A wire network of six cells at flux 1/6 per square

· 1 · · ·
· 1 · 2 ·
3 1 4 4 4
3 5 5 6 6

Equal digits mark the unit squares of one cell, and thin wires follow the cells' outlines. With f = 1/6 flux quanta per square, bound the lowest eigenvalue λ of (−i d/ds − a)², where a is the vector potential along a wire and junctions are Kirchhoff. In a superconductor, λ sets the Little–Parks shift of Tc.

Bounds are rounded outwards (lower ones down, upper ones up). Percentages come from the printed bounds.

From the picture's lower left corner, the junctions are at A(1, 2), B(2, 2), C(3, 2), D(4, 2), E(1, 1), F(2, 1), G(3, 1), H(5, 1), I(1, 0), J(3, 0). A ring of length P whose flux is δ from an integer costs at least (2πδ/P)². Share out each wire's kinetic energy among rings:

cells enclosed | wires | P | flux | level | share | share×level ≥
1 | AB AE BF EF | 8 | 1/2 | π²/64 | 2/5 | 0.0616
2 | CD CD′ | 4 | 1/6 | π²/144 | 7/10 | 0.0479
3 | AE AI EI | 6 | 1/3 | π²/81 | 1/2 | 0.0609
4 | BC BF CD DH FG GH | 8 | 1/2 | π²/64 | 3/10 | 0.0462
5 | EF EI FG GJ IJ | 6 | 1/3 | π²/81 | 1/2 | 0.0609
6 | GH GJ HJ | 6 | 1/3 | π²/81 | 1/2 | 0.0609
2, 4 | BC BF CD′ DH FG GH | 10 | 2/3 | π²/225 | 1/5 | 0.0087
2, 3, 4, 5, 6 | AE AI BC BF CD′ DH EF HJ IJ | 18 | 5/3 | π²/729 | 1/10 | 0.0013

No wire's shares may exceed 1 in all, and each wire collects share×level from every ring through it. The phase θ is for later.

wire | cells beside it | ℓ | θ = 2πf∫x dy | share used | cost per probability
AB | 1 | 5 | −2π/3 | 2/5 | 0.0616
AE | 1, 3 | 1 | −π/3 | 1 | 0.0616 + 0.0609 + 0.0013 = 0.1238
AI | 3 | 4 | 0 | 3/5 | 0.0609 + 0.0013 = 0.0622
BC | 4 | 1 | 0 | 3/5 | 0.0462 + 0.0087 + 0.0013 = 0.0562
BF | 1, 4 | 1 | −2π/3 | 1 | 0.0616 + 0.0462 + 0.0087 + 0.0013 = 0.1178
CD | 2, 4 | 1 | 0 | 1 | 0.0479 + 0.0462 = 0.0941
CD′ | 2 | 3 | −π/3 | 1 | 0.0479 + 0.0087 + 0.0013 = 0.0579
DH | 4 | 2 | −5π/3 | 3/5 | 0.0462 + 0.0087 + 0.0013 = 0.0562
EF | 1, 5 | 1 | 0 | 1 | 0.0616 + 0.0609 + 0.0013 = 0.1238
EI | 3, 5 | 1 | −π/3 | 1 | 0.0609 + 0.0609 = 0.1218
FG | 4, 5 | 1 | 0 | 1 | 0.0462 + 0.0609 + 0.0087 = 0.1158
GH | 4, 6 | 2 | 0 | 1 | 0.0462 + 0.0609 + 0.0087 = 0.1158
GJ | 5, 6 | 1 | −π | 1 | 0.0609 + 0.0609 = 0.1218
HJ | 6 | 3 | −5π/3 | 3/5 | 0.0609 + 0.0013 = 0.0622
IJ | 5 | 2 | 0 | 3/5 | 0.0609 + 0.0013 = 0.0622

The cheapest wire bounds the whole, so λ ≥ 0.0562, set by BC and DH. From above, London's trial state has constant modulus. If its phase winds (1, 0, 0, 1, 0, 0) times around the cells, its loop currents 2πj obey Kirchhoff's equations, with lengths as resistances and winding − flux as the source:

8j₁ − j₃ − j₄ − j₅ = 1 − 1/2
4j₂ − j₄ = −1/6
−j₁ + 6j₃ − j₅ = −1/3
−j₁ − j₂ + 8j₄ − j₅ − 2j₆ = 1 − 1/2
−j₁ − j₃ − j₄ + 6j₅ − j₆ = −1/3
−2j₄ − j₅ + 6j₆ = −1/3

Thus j ≈ (0.0542, −0.0302, −0.0559, 0.0460, −0.0564, −0.0496), and Σj×(right side) ≈ 0.1091. Times 4π², over the total length 29, this gives λ ≤ 0.1486. The windings (0, 0, 0, 1, 0, 0) give the next-lowest value, 0.1862.

Solving on each wire gives an exact count. The levels below k² number Σ⌊kℓ/π⌋ plus the negative pivots of the Hermitian matrix with diagonal Σ cot kℓ and off-diagonals −Σexp(iθ)/sin kℓ.

Here every kℓ is below π, so only the pivots count.

k | pivots, A to J | count
0.3412 | 2.89, 5.14, 4.51, 1.59, 4.91, 4.17, 4.72, 0.942, 2.04, 0.0041 | 0
0.3413 | 2.89, 5.14, 4.50, 1.59, 4.90, 4.16, 4.72, 0.938, 2.03, −0.0071 | 1

The count gives 0.116417 ≤ λ ≤ 0.116486. The rings reach 48% of that upper bound, and London's exceeds it by 28%.

The three methods at this and other fields:

flux f | rings' bound, best shares | λ | London's bound | windings
1/20 | 0.0174 | 0.0300 to 0.0301 | 0.0305 | (0, 0, 0, 0, 0, 0)
1/10 | 0.0368 | 0.0900 to 0.0901 | 0.114 | (0, 0, 0, 1, 0, 0)
1/6 | 0.0588 | 0.116417 to 0.116486 | 0.149 | (1, 0, 0, 1, 0, 0)
1/5 | 0.0589 | 0.124 to 0.125 | 0.167 | (1, 0, 0, 1, 0, 0)
3/10 | 0.0475 | 0.110 to 0.111 | 0.158 | (1, 0, 1, 1, 0, 1)
2/5 | 0.0247 | 0.0665 to 0.0666 | 0.0994 | (1, 0, 1, 1, 1, 1)
1/2 | 0.0331 | 0.0545 to 0.0546 | 0.148 | (2, 1, 1, 1, 1, 1)